A wire network of six cells at flux 1/6 per square

· · · 1 · ·
2 3 4 4 4 ·
5 5 4 4 4 4
· · 6 6 4 ·

Equal digits mark the unit squares of one cell, and thin wires follow the cells' outlines. With f = 1/6 flux quanta per square, bound the lowest eigenvalue λ of (−i d/ds − a)², where a is the vector potential along a wire and junctions are Kirchhoff. In a superconductor, λ sets the Little–Parks shift of Tc.

Bounds are rounded outwards (lower ones down, upper ones up). Percentages come from the printed bounds.

From the picture's lower left corner, the junctions are at A(1, 3), B(2, 3), C(3, 3), D(4, 3), E(0, 2), F(1, 2), G(2, 2), H(2, 1), I(4, 0). A ring of length P whose flux is δ from an integer costs at least (2πδ/P)². Share out each wire's kinetic energy among rings:

cells enclosed | wires | P | flux | level | share | share×level ≥
1 | CD CD′ | 4 | 1/6 | π²/144 | 1/2 | 0.0342
2 | AE AF EF | 4 | 1/6 | π²/144 | 1/4 | 0.0171
5 | EF EH FG GH | 6 | 1/3 | π²/81 | 1/4 | 0.0304
6 | HI HI′ | 6 | 1/3 | π²/81 | 1/4 | 0.0304
1, 4 | BC BG CD′ DI GH HI | 16 | 3/2 | π²/256 | 1/4 | 0.0096
2, 3 | AB AE BG EF FG | 6 | 1/3 | π²/81 | 1/4 | 0.0304
3, 4 | AB AF BC CD DI FG GH HI | 16 | 3/2 | π²/256 | 1/2 | 0.0192
1, 2, 3, 4, 5, 6 | AB AE BC CD′ DI EH HI′ | 20 | 5/2 | π²/400 | 1/4 | 0.0061

No wire's shares may exceed 1 in all, and each wire collects share×level from every ring through it. The phase θ is for later.

wire | cells beside it | ℓ | θ = 2πf∫x dy | share used | cost per probability
AB | 3 | 1 | 0 | 1 | 0.0304 + 0.0192 + 0.0061 = 0.0557
AE | 2 | 2 | 0 | 3/4 | 0.0171 + 0.0304 + 0.0061 = 0.0536
AF | 2, 3 | 1 | −π/3 | 3/4 | 0.0171 + 0.0192 = 0.0363
BC | 4 | 1 | 0 | 1 | 0.0096 + 0.0192 + 0.0061 = 0.0349
BG | 3, 4 | 1 | −2π/3 | 1/2 | 0.0096 + 0.0304 = 0.0400
CD | 1, 4 | 1 | 0 | 1 | 0.0342 + 0.0192 = 0.0534
CD′ | 1 | 3 | −π/3 | 1 | 0.0342 + 0.0096 + 0.0061 = 0.0499
DI | 4 | 7 | −16π/3 | 1 | 0.0096 + 0.0192 + 0.0061 = 0.0349
EF | 2, 5 | 1 | 0 | 3/4 | 0.0171 + 0.0304 + 0.0304 = 0.0779
EH | 5 | 3 | 0 | 1/2 | 0.0304 + 0.0061 = 0.0365
FG | 3, 5 | 1 | 0 | 1 | 0.0304 + 0.0304 + 0.0192 = 0.0800
GH | 4, 5 | 1 | −2π/3 | 1 | 0.0304 + 0.0096 + 0.0192 = 0.0592
HI | 4, 6 | 3 | −4π/3 | 1 | 0.0304 + 0.0096 + 0.0192 = 0.0592
HI′ | 6 | 3 | −2π/3 | 1/2 | 0.0304 + 0.0061 = 0.0365

The cheapest wire bounds the whole, so λ ≥ 0.0349, set by BC and DI. From above, London's trial state has constant modulus. If its phase winds (0, 0, 0, 2, 0, 0) times around the cells, its loop currents 2πj obey Kirchhoff's equations, with lengths as resistances and winding − flux as the source:

4j₁ − j₄ = −1/6
4j₂ − j₃ − j₅ = −1/6
−j₂ + 4j₃ − j₄ − j₅ = −1/6
−j₁ − j₃ + 14j₄ − j₅ − 3j₆ = 2 − 4/3
−j₂ − j₃ − j₄ + 6j₅ = −1/3
−3j₄ + 6j₆ = −1/3

Thus j ≈ (−0.03541, −0.07958, −0.07457, 0.02504, −0.07707, −0.04304), and Σj×(right side) ≈ 0.08832. Times 4π², over the total length 29, this gives λ ≤ 0.1203. The windings (0, 0, 0, 1, 1, 0) give the next-lowest value, 0.1633.

Solving on each wire gives an exact count. The levels below k² number Σ⌊kℓ/π⌋ plus the negative pivots of the Hermitian matrix with diagonal Σ cot kℓ and off-diagonals −Σexp(iθ)/sin kℓ.

Here every kℓ is below π, so only the pivots count.

k | pivots, A to I | count
0.2668 | 9.01, 9.38, 6.75, 1.12, 5.76, 5.44, 4.30, 4.00, 0.0059 | 0
0.2669 | 9.01, 9.38, 6.75, 1.12, 5.75, 5.44, 4.29, 4.00, −0.00012 | 1

The count gives 0.071182 ≤ λ ≤ 0.071236. The rings reach 49% of that upper bound, and London's exceeds it by 69%.

The three methods at this and other fields:

flux f | rings' bound, best shares | λ | London's bound | windings
1/16 | 0.0143 | 0.0300 to 0.0301 | 0.0307 | (0, 0, 0, 1, 0, 0)
1/8 | 0.0304 | 0.0527 to 0.0528 | 0.0713 | (0, 0, 0, 1, 0, 0)
1/6 | 0.0352 | 0.071182 to 0.071236 | 0.121 | (0, 0, 0, 2, 0, 0)
3/16 | 0.0387 | 0.0732 to 0.0733 | 0.141 | (0, 0, 0, 2, 0, 0)
1/4 | 0.0443 | 0.0858 to 0.0859 | 0.168 | (0, 0, 0, 2, 1, 1)
3/8 | 0.0304 | 0.0766 to 0.0767 | 0.191 | (0, 0, 0, 3, 1, 1)
1/2 | 0.0188 | 0.0544 to 0.0545 | 0.222 | (0, 0, 1, 4, 1, 1)